Quantum bond vibrations in pentalene, C₈H₆

In a Su–Schrieffer–Heeger model without Coulomb terms, 8 π electrons in all, each of spin ½, move on 8 carbon atoms, bonded along 1–2–3–4–5–6–7–8–1, 3–7. The one-electron matrix h has −t on each of the 9 bonds, and each t is the coordinate of its own untruncated oscillator, with the potential (t − 1)²/κ and the quantum ω. In units of an unstrained bond's hopping, κ = 0.4 and ω = 0.05. Enclose the ground energy E, counted from the free oscillators' zero-point energy.

Bounds are rounded outwards (lower ones down, upper ones up), and both terms of a bond's energy are rounded so as to lower it. The tables' gaps come from the printed numbers.

At t = 1, det(x + h) = x(x − 1)(x + 2)(x² − 2)(x³ − x² − 4x + 2). The occupied Hückel levels are −2.343, −1.414, −1.000, −0.471, which give −10.456. A Lewis structure that doubles 1–8, 2–3, 4–5, 6–7, at t = 1.4, gives E ≤ −4·2.4 = −9.6.

At any geometry the electrons' energy is at least −tr|X|, with X = h − μ, and tr|X| ≤ tr(A + XA⁻¹X)/2 for every matrix A > 0. That is quadratic in the t's, so H lies above a set of softened harmonic oscillators. For μ = 0 and a diagonal A, each atom adds −A/2. A bond gains −ct², with c the mean of 1/A on its two atoms, and its ground energy is −c/(1 − κc) + (ω/2)(√(1 − κc) − 1).
A = 1.9, as in McClelland's bound, gives E ≥ −8·0.95 − 9(0.6667 + 0.0028) = −13.6255. Better, take A = 1.8 on the six atoms with two bonds and 2.2 on the two atoms with three bonds:
four bonds of type 2–2: c = 5/9, 1 − κc = 7/9, energy −0.7143 − 0.003
four bonds of type 2–3: c = 50/99, 1 − κc = 79/99, energy −0.633 − 0.0027
one bond of type 3–3: c = 5/11, 1 − κc = 9/11, energy −0.5556 − 0.0024
So E ≥ −(6·1.8 + 2·2.2)/2 − 4·0.7173 − 4·0.6357 − 1·0.558 = −13.57.

From above, relaxing the bonds to t = 1 + κp, with p the bond order, moves the levels to −2.87, −1.78, −1.21, −0.60, at an elastic cost of 1.230. From the unrounded levels, that determinant gives E ≤ −11.684, and mixing in states with one phonon and one electron–hole pair gives E ≤ −11.701 (30 ms). The unrounded levels' HOMO–LUMO gap goes from 0.471 to 0.598. The tables give upper minus lower bound relative to the upper bound's gain over Hückel, here 1.245. The choice A = |X|, with μ at the Fermi level, makes the inequality exact at one geometry. At the relaxed one its diagonal is 1.60, 1.51, 1.85, 1.51, 1.60, 1.51, 1.85, 1.51. The first two rows are worked above, and each later bound is a separate certificate with a full matrix A.
A | E ≥ | gap
a number | −13.6255 | 155%
by number of bonds | −13.57 | 150%
|X| with every t ≈ 1.23 | −11.768 | 5.4%
|X| at the relaxed geometry | −11.754 | 4.3%
optimized (20 ms) | −11.751 | 4.0%

At the relaxed geometry the comparison potential touches the true one and is convex, so for classical nuclei that geometry is the global minimum (to 10⁻⁶ in energy). The optimized A leaves frequencies of 0.52, 0.57, 0.60, 0.69, 0.71, 0.79, 0.84, 0.84, 0.90 times ω. Against the determinant it loses 0.067, 3.6% of that in the potential's minimum and 96.4% in zero-point energy, while the phonon admixture gains 0.017. Uncertified:
bonds | Hückel p | relaxed t | mean t in the lower bound
1–2, 1–8, 4–5, 5–6 | 0.65 | 1.26 | 1.26
2–3, 3–4, 6–7, 7–8 | 0.52 | 1.21 | 1.21
3–7 | 0.53 | 1.22 | 1.21

one change | range of relaxed t | E ≥, relaxed A | E ≥, optimized A | E ≤ | gap
ω = 0.03 | as above | −11.727 | −11.725 | −11.694 | 2.5%
ω = 0.3 | as above | −12.100 | −12.034 | −11.762 | 21%
ω = 0.5 | as above | −12.376 | −12.229 | −11.799 | 32%
ω = 1 | as above | −13.068 | −12.656 | −11.866 | 56%
κ = 0.1 | 1.05 to 1.07 | −10.781 | −10.780 | −10.767 | 4.2%
κ = 0.2 | 1.10 to 1.13 | −11.105 | −11.104 | −11.079 | 4.0%
κ = 0.3 | 1.16 to 1.20 | −11.429 | −11.428 | −11.390 | 4.1%
κ = 1.2 | 1.32 to 2.08 | unstable | −14.474 | −14.338 | 3.5%
κ = 1.5 | 1.37 to 2.38 | unstable | −15.566 | −15.411 | 3.1%